Error bounds on the C3–C5 spin correlation in OHCHCHCHCHBH₂

C₄H₇BO is the planar all-trans zigzag OH–CH–CH–CH–CH–BH₂, numbered 1 to 6 in that order. Its chain bonds lie in the yz plane at ±30° to +y, with the even atoms towards +z, and all its angles are 120°, with the zigzag continued by the H on O1. It has O1–C2 = 1.34, C2–C3 = 1.36, C3–C4 = 1.44, C4–C5 = 1.37, C5–B6 = 1.53, O–H = 0.97, C–H = 1.09 and B–H = 1.19 Å. Ĥ is the Coulomb Hamiltonian of 6 π electrons (38 more are frozen) in 6 orbitals: π₁² π₂² π₃² of Hartree–Fock (RHF) in cc-pVDZ, and the 3 virtual π combinations closest to the STO-3G space. Its rounded integrals define a finite-basis problem, not the continuum one. Energies are in mEh, with totals counted from E(RHF) = −255.055 Eh. The Fock levels are π₁ −596 (75% on O1), π₂ −432 (34% on C4), π₃ −301 (33% on C5), π₄ 151 (35% on B6), π₅ 300 (37% on B6) and π₆ 411 (31% on C5). Percentages are uncertified weights of orbitals on atoms and, below, of vectors in excitations i → a of the RHF determinant (only the largest are listed).

ψ is the lowest of 175 ¹A′ states (in Cs), and A is the C3–C5 spin correlation, the scalar product of the π spins on the two atoms. Operators are projected on these states. Atomic orbitals are the valence STO-3G functions, projected on the active orbitals and Löwdin-orthogonalized. Enclose ⟨A⟩ in ψ from the means E, a and standard deviations σ, Δ of Ĥ, A in trial states φ: Ritz vectors in the Hartree–Fock determinant's Krylov spaces. A sharp floor under the second level may be used. Bounds are rounded outwards. Widths are taken from the printed bounds; other table entries, intermediate steps and diagnostics use unrounded values.

As an exception, ratios quoted in the text come from the printed numbers. Bounds on sin θ are rounded up, and the worst-case cos θ down.

On the ¹A′ states, verified factorizations give A₋ = −0.75 ≤ A ≤ A₊ = 0.25. The determinant's Δ² = 0.217² is 17% π₃² → π₆², 17% π₂ π₃ → π₅ π₆ and 13% π₂² → π₆², and its σ² = 187² is 11% π₂ π₃ → π₄ π₆, 9.5% π₃² → π₄² and 8.4% π₃² → π₅². The second ¹A′ level (87% π₃ → π₄), rounded down, is β = 233. A verified Cholesky factorization of Ĥ − β plus a rank-one term proves that only ψ lies below it (this step needs the whole matrix, and is not timed below).

Write ψ = φ cos θ + χ sin θ, with χ ⊥ φ. Any admixture of levels above β adds to the spread of φ's energy, so (Temple, Eckart) tan θ ≤ σ/(β − E), which for Krylov 2 is 72.60/(233 + 40.6): at worst, sin θ = 0.2565 and cos θ = 0.9665. If B ⪰ 0 has mean b in φ, Cauchy–Schwarz gives ⟨B⟩ ≥ ⟨ψ|B|φ⟩²/b ≥ (b cos θ − Δ sin θ)²/b for a positive bracket (Weinhold). Here a = 0.013 and Δ = 0.2512. For B = A + 0.75 the bracket is 0.763×0.9665 − 0.2512×0.2565 = 0.673, so ⟨A⟩ ≥ −0.75 + 0.673²/0.763 ≈ −0.16. For B = 0.25 − A the bracket is 0.237×0.9665 − 0.2512×0.2565 = 0.165, so ⟨A⟩ ≤ 0.25 − 0.165²/0.237 ≈ 0.14.

The same steps for each trial state, with the milliseconds taken to find it, give:
φ | dimension | ms | E | σ | a | Δ | sin θ ≤ | lower | upper
RHF | 1 | <0.1 | 0.0 | 187 | −0.002 | 0.217 | 0.627 | −0.49 | 0.24
Krylov 2 | 2 | 0.2 | −40.6 | 72.6 | 0.013 | 0.251 | 0.257 | −0.16 | 0.14
Krylov 4 | 4 | 0.3 | −45.8 | 20.7 | 0.023 | 0.253 | 0.0742 | −0.018 | 0.061
Krylov 6 | 6 | 0.4 | −46.3 | 8.54 | 0.028 | 0.247 | 0.0306 | 0.012 | 0.044
Krylov 8 | 8 | 0.6 | −46.3 | 2.75 | 0.0292 | 0.247 | 0.00986 | 0.0242 | 0.0341
Krylov 12 | 12 | 0.8 | −46.3 | 0.381 | 0.0292 | 0.247 | 0.00137 | 0.0285 | 0.0299
Krylov 16 | 16 | 1 | −46.3 | 0.0511 | 0.02922 | 0.247 | 0.000183 | 0.02913 | 0.02932

The RHF value, −0.0015502, is first excluded by Krylov 6, and Krylov 16 proves that correlation in this space raises ⟨A⟩ by 0.03068 to 0.03088. ⟨A⟩ is positive, as Krylov 6 is the first to prove; RHF has it wrong. The width at Krylov 16 is 0.62% of 0.0308, the distance from RHF's −0.0016 to the uncertified true 0.0292.

Diagonalization (uncertified) gives E₀ = −46.35 and ⟨A⟩ = 0.029205, and locates the slack. For some of the trial states, the table compares the bound on sin θ that an exact E₀ would allow with the true value, and then shows what the error χ is made of and how much it changes ⟨A⟩:
φ | E − E₀ | Eckart's √((E − E₀)/(β − E₀)) | true sin θ | χ | unsigned cosine of χ and (A − a)φ | linear term, sin 2θ ⟨χ, Aφ⟩ | ⟨A⟩ − a
Krylov 2 | 5.7 | 0.15 | 0.10 | 66% doubles | 0.31 | 0.015 | 0.016
Krylov 4 | 0.57 | 0.046 | 0.038 | 68% singles | 0.30 | 0.0058 | 0.0057
Krylov 6 | 0.065 | 0.016 | 0.011 | 79% singles | 0.14 | 0.00078 | 0.00077
Krylov 8 | 0.0064 | 0.0048 | 0.0033 | 54% singles | 0.011 | −1.8×10⁻⁵ | −1.9×10⁻⁵
Krylov 12 | 0.00012 | 0.00065 | 0.00045 | 67% singles | 0.010 | −2.3×10⁻⁶ | −2.4×10⁻⁶

At Krylov 4, the bound on sin θ is 2.0 times the truth: it allows for an error only 279 above E₀, while the root-mean-square excitation is 541. For Krylov 4, (A − a)φ is 97% doubles and χ mainly singles, and taking the two as parallel overstates the linear term 3.3-fold.

With Krylov 16's sin θ ≤ 0.000183, the same quantity at some other places is bounded too:
place | range | RHF | a | Δ | lower | upper
O1–C2 | [−0.75, 0.25] | −0.0484 | −0.03798 | 0.165 | −0.03805 | −0.03792
C2–C3 | [−0.75, 0.25] | −0.2828 | −0.39582 | 0.380 | −0.39597 | −0.39568
C3–C4 | [−0.75, 0.25] | −0.0548 | −0.08065 | 0.336 | −0.08078 | −0.08053
C4–C5 | [−0.75, 0.25] | −0.267 | −0.37566 | 0.381 | −0.37581 | −0.37552
C5–B6 | [−0.75, 0.25] | −0.0712 | −0.05527 | 0.197 | −0.05535 | −0.05519
O1–C3 | [−0.75, 0.25] | −0.0283 | −0.03664 | 0.170 | −0.03670 | −0.03657
O1–C4 | [−0.75, 0.25] | −0.0017 | 0.002057 | 0.109 | 0.002017 | 0.002098

This proves the order C2–C3 < C4–C5 < C3–C4 < C5–B6 < O1–C2 < O1–C3 < O1–C4 < C3–C5, whereas RHF puts C3–C4 above C5–B6.

Varying C2–C3, with new orbitals, Krylov 16 gives:
C2–C3 | β − E | σ | sin θ ≤ | range | a | Δ | lower | upper
1.20 Å | 297 | 0.0414 | 0.000140 | [−0.75, 0.25] | 0.02103 | 0.252 | 0.02096 | 0.02111
1.36 Å | 279 | 0.0511 | 0.000183 | [−0.75, 0.25] | 0.02922 | 0.247 | 0.02913 | 0.02932
1.50 Å | 259 | 0.0549 | 0.000213 | [−0.75, 0.25] | 0.03661 | 0.242 | 0.03650 | 0.03672
1.60 Å | 238 | 0.0770 | 0.000324 | [−0.75, 0.25] | 0.04133 | 0.238 | 0.04117 | 0.04149

So ⟨A⟩ rises at each step from 1.20 Å to 1.60 Å.